Exactly solvable pieces for the spin-1/2 Heisenberg model on the maple-leaf lattice, J = (1/4, 1/4, 1)

Spins 1/2 sit on the infinite maple-leaf lattice (3⁴.6). Its 2D cell has six sites (A1 to A6), and A4(0,−1) is A4 shifted by (0,−1) cells. Each cell's 15 bonds form three symmetry classes:
class 1, J₁ = 1/4: A1–A2, A1–A5, A2–A5, A3–A4, A3–A6, A4–A6 (making triangles)
class 2, J₂ = 1/4: A1–A4(0,−1), A2–A6, A3–A5(−1,0) (making dimers)
class 3, J₃ = 1: A1–A3(1,0), A1–A6(0,−1), A2–A3, A2–A4(0,−1), A4–A5(−1,0), A5–A6 (making hexagons)
H = Σ J Sᵢ·Sⱼ counts each bond once, with ħ = 1. Bound the ground-state energy per site, e.

Decimal bounds are rounded outwards (lower ones down, upper ones up). Gaps and percentages come from the printed numbers.

Let cₖ be the mean of ⟨S·S⟩ over class k. The classes have 1, 1/2 and 1 bonds per site, so e = (1/4)c₁ + (1/8)c₂ + c₃. An operator inequality on a small piece, averaged over its symmetry copies, constrains c₁, c₂ and c₃ in any state. Minimizing e under such constraints gives a lower bound. A piece's sites are numbered as listed, and a sum of spins shares its letter with its quantum number.

Single bonds allow −3/4 ≤ c₁, c₂, c₃ ≤ 1/4, so e ≥ −33/32, with the optimum c = (−3/4, −3/4, −3/4).

Stars.
(a) On the two-arm star {A1, A3(1,0), A6(0,−1)}, K = S₂+S₃ and T = S₁+K give S₁·K = (1/2)T(T+1) − (1/2)K(K+1) − 3/8, with minimum −1 at (K, T) = (1, 1/2) (next 0 at (0, 1/2), then 1/2 at (1, 3/2)). Its two bonds of class 3 give 2c₃ ≥ −1, which the last optimum's −3/2 violates.
(b) On the three-arm star {A1, A3(1,0), A4(0,−1), A6(0,−1)}, K = S₂+S₃+S₄ and T = S₁+K give S₁·K = (1/2)T(T+1) − (1/2)K(K+1) − 3/8, with minimum −5/4 at (K, T) = (3/2, 1) (next −3/4 at (1/2, 0), then 1/4 at (1/2, 1)). Its bonds 1–3 (class 2) and 1–2, 1–4 (class 3) give c₂ + 2c₃ ≥ −5/4, which the last optimum's −9/4 violates.
(c) The three-arm star {A1, A2, A3(1,0), A6(0,−1)} has the levels of (b). Its bonds 1–2 (class 1) and 1–3, 1–4 (class 3) give c₁ + 2c₃ ≥ −5/4, which the last optimum's −9/4 violates.
By (a), (b) and (c), e = (1/8)(2c₃) + (1/8)(c₂ + 2c₃) + (1/4)(c₁ + 2c₃) ≥ −1/8 − 5/32 − 5/16 = −19/32, now at c = (−1/4, −1/4, −1/2).

Simplices.
(d) On the triangle {A1, A5, A3(1,0)}, T = S₁+S₂+S₃ gives S₁·S₂ + S₁·S₃ + S₂·S₃ = (1/2)T(T+1) − 9/8, with minimum −3/4 at T = 1/2 (next 3/4 at 3/2). Its bonds 1–2 (class 1), 2–3 (class 2) and 1–3 (class 3) give c₁ + c₂ + c₃ ≥ −3/4, which the last optimum's −1 violates.
By (a), (c) and (d), e = (5/16)(2c₃) + (1/8)(c₁ + 2c₃) + (1/8)(c₁ + c₂ + c₃) ≥ −5/16 − 5/32 − 3/32 = −9/16, now at c = (−1/4, 0, −1/2).

Complete multipartite pieces gain nothing, as c = (−1/4, 0, −1/2) still satisfies both inequalities kept for these pieces: 2c₁ + c₂ + c₃ ≥ −2, from equal weights on the square {A1, A2, A5, A4(0,−1)} (opposite corners first); and 2c₁ + 2c₃ ≥ −2, from equal weights on the square {A1, A4(1,0), A5, A3(1,0)} (opposite corners first).

Pieces with weighted inner bonds.
(e) On the tailed triangle {A1, A6(0,−1), A5, A3(1,0)}, K = S₃+S₄, L = S₂+K and T = S₁+L give 2S₁·L + S₃·S₄ = T(T+1) − L(L+1) + (1/2)K(K+1) − 3/2, with minimum −9/4 at (K, L, T) = (0, 1/2, 0) and (1, 3/2, 1) (next −5/4 at (1, 1/2, 0)). Its bonds 1–3 (class 1), 3–4 (class 2) and 1–2, 1–4 (class 3), counted with their weights, give 2c₁ + c₂ + 4c₃ ≥ −9/4, which the last optimum's −5/2 violates.
By (a) and (e), e = (1/4)(2c₃) + (1/8)(2c₁ + c₂ + 4c₃) ≥ −1/4 − 9/32 = −17/32, now at c = (−1/8, 0, −1/2).

Trial states give upper bounds.
Point the spins in a plane, with A1 at 0°, A2 at 120°, A3 at 295°, A4 at 170°, A5 at 235°, A6 at 50°, and turn them by 240° and 235° per cell along the two axes. Then c₁ = (1/12)cos 115° + (1/12)cos 120° + (1/12)cos 125°, c₂ = (1/12)cos 60° + (1/12)cos 65° + (1/12)cos 70° and c₃ = (1/4)cos 175°, so e ≤ −0.2670.
Put A3 and A5 down and A1, A2, A4 and A6 up, reversing with each step along the second axis. Then 4 of 6, 1 of 3 and 6 of 6 bonds are antiparallel, so c = (−1/12, 1/12, −1/4) and e ≤ −25/96 < −0.2604.
On each antiparallel bond of class 3, with i up and j down, now apply exp(−2iθ SˣᵢSʸⱼ), and write s = sin θ, u = cos θ. These gates commute, and a partner of spin S shortens a site's mean spin by u^(2S). Summing 2S over a site's partners gives m = 2. With g = uᵐ⁻¹, a gated bond's ⟨S·S⟩ is multiplied by gᵢgⱼ + s(gᵢ + gⱼ), and any other's by u^(2S) for each partner that its ends don't share:
  c₁ = −(1/12)u⁴
  c₂ = (1/12)u⁴
  c₃ = −(1/4)u² − (1/2)su
At s = 0.52, c ≈ (−0.0444, 0.0444, −0.4045) and e ≤ −0.4100.
Or isolate the bonds {A1, A3(1,0)}, {A2, A4(0,−1)} and {A5, A6}, repeated in every cell. Rotation-averaged ground states make all other bonds vanish. So e ≤ (−3 × 3/4)/6 = −3/8 = −0.375.

Each row keeps the pieces above it, except in the last column. Gaps run from the exact fractions above to the −0.4100 of the gated state, relative to its magnitude.
pieces added | inequalities kept for these pieces (the strongest for each left side) | e ≥ | gap | e ≥ from these and single bonds
single bonds | 6 | −1.0313 | 152% | −1.0313
stars | 13 | −0.5938 | 45% | −0.5938
simplices | 2 | −0.5625 | 37% | −0.7813
complete multipartite pieces | 2 | −0.5625 | 37% | −0.9063
pieces with weighted inner bonds | 63 | −0.5313 | 30% | −0.5730
The last column also rests on:
  −2c₁ − 2c₂ + c₃ ≥ −3/4, from weights 1 (2–3) and −2 (1–2, 1–3) on the triangle {A1, A2, A4(0,−1)}
  2c₁ + 2c₂ + 5c₃ ≥ −11/4, from weights 2 (1–2, 1–3, 1–4, 1–5) and 1 (4–5) on the 5-site piece {A1, A3(1,0), A6(0,−1), A2, A4(0,−1)}
  for simplices, e = (1/8)(−c₂) + (3/4)c₃ + (1/4)(c₁ + c₂ + c₃) ≥ −1/32 − 9/16 − 3/16 = −25/32
  for complete multipartite pieces, e = (7/8)c₃ + (1/8)(2c₁ + c₂ + c₃) ≥ −21/32 − 1/4 = −29/32
  for pieces with weighted inner bonds, e = (1/12)(−2c₁ − 2c₂ + c₃) + (1/8)(2c₁ + c₂ + 4c₃) + (1/12)(2c₁ + 2c₂ + 5c₃) ≥ −1/16 − 9/32 − 11/48 = −55/96
Of the inequalities kept in all rows together, 71 aren't printed above, as no bound in the table needs them.

So −0.5313 ≤ e ≤ −0.4100. The gated state leaves slack 0.1910 in (a) and 0.5876 in (e). Multiplied by 1/4 and 1/8, that is 39% and 61% of the gap of 0.1213. With e ≤ −0.4100, single bonds and the lettered inequalities force c₁ ≥ −0.735; c₂ ≥ −0.493; −0.500 ≤ c₃ ≤ −0.257. Separable pairs have c₃ ≥ −1/4, so there are entangled bonds in class 3.

Varying J₁ alone also uses:
  3c₁ ≥ −3/4, from equal weights on the triangle {A1, A2, A5}
  c₁ + 2c₂ + 4c₃ ≥ −9/4, from weights 2 (1–2, 1–3, 1–4) and 1 (3–4) on the tailed triangle {A1, A3(1,0), A4(0,−1), A6(0,−1)}
  5c₁ + 4c₃ ≥ −11/4, from weights 2 (1–2, 1–3, 1–4, 1–5) and 1 (4–5) on the 5-site piece {A1, A3(1,0), A6(0,−1), A2, A5}
  2c₁ + 2c₂ + 5c₃ ≥ −11/4, as above
  7c₁ + c₂ + 6c₃ ≥ −4, from weights 3 (1–2, 1–3, 1–4, 1–5) and 1 (3–4, 3–5) on the 5-site piece {A1, A6(0,−1), A5, A2, A3(1,0)}
The bound is then a broken line:
J₁ | optimal c | e ≥
0 to 1/16 | (1/4, −1/4, −1/2) | −17/32 + (1/4)J₁
1/16 to 1/8 | (0, −1/8, −1/2) | −33/64
1/8 to 1/4 | (−1/8, 0, −1/2) | −1/2 − (1/8)J₁
1/4 to 19/16 | (−3/20, 1/20, −1/2) | −79/160 − (3/20)J₁
19/16 to 2 | (−1/4, 0, −3/8) | −3/8 − (1/4)J₁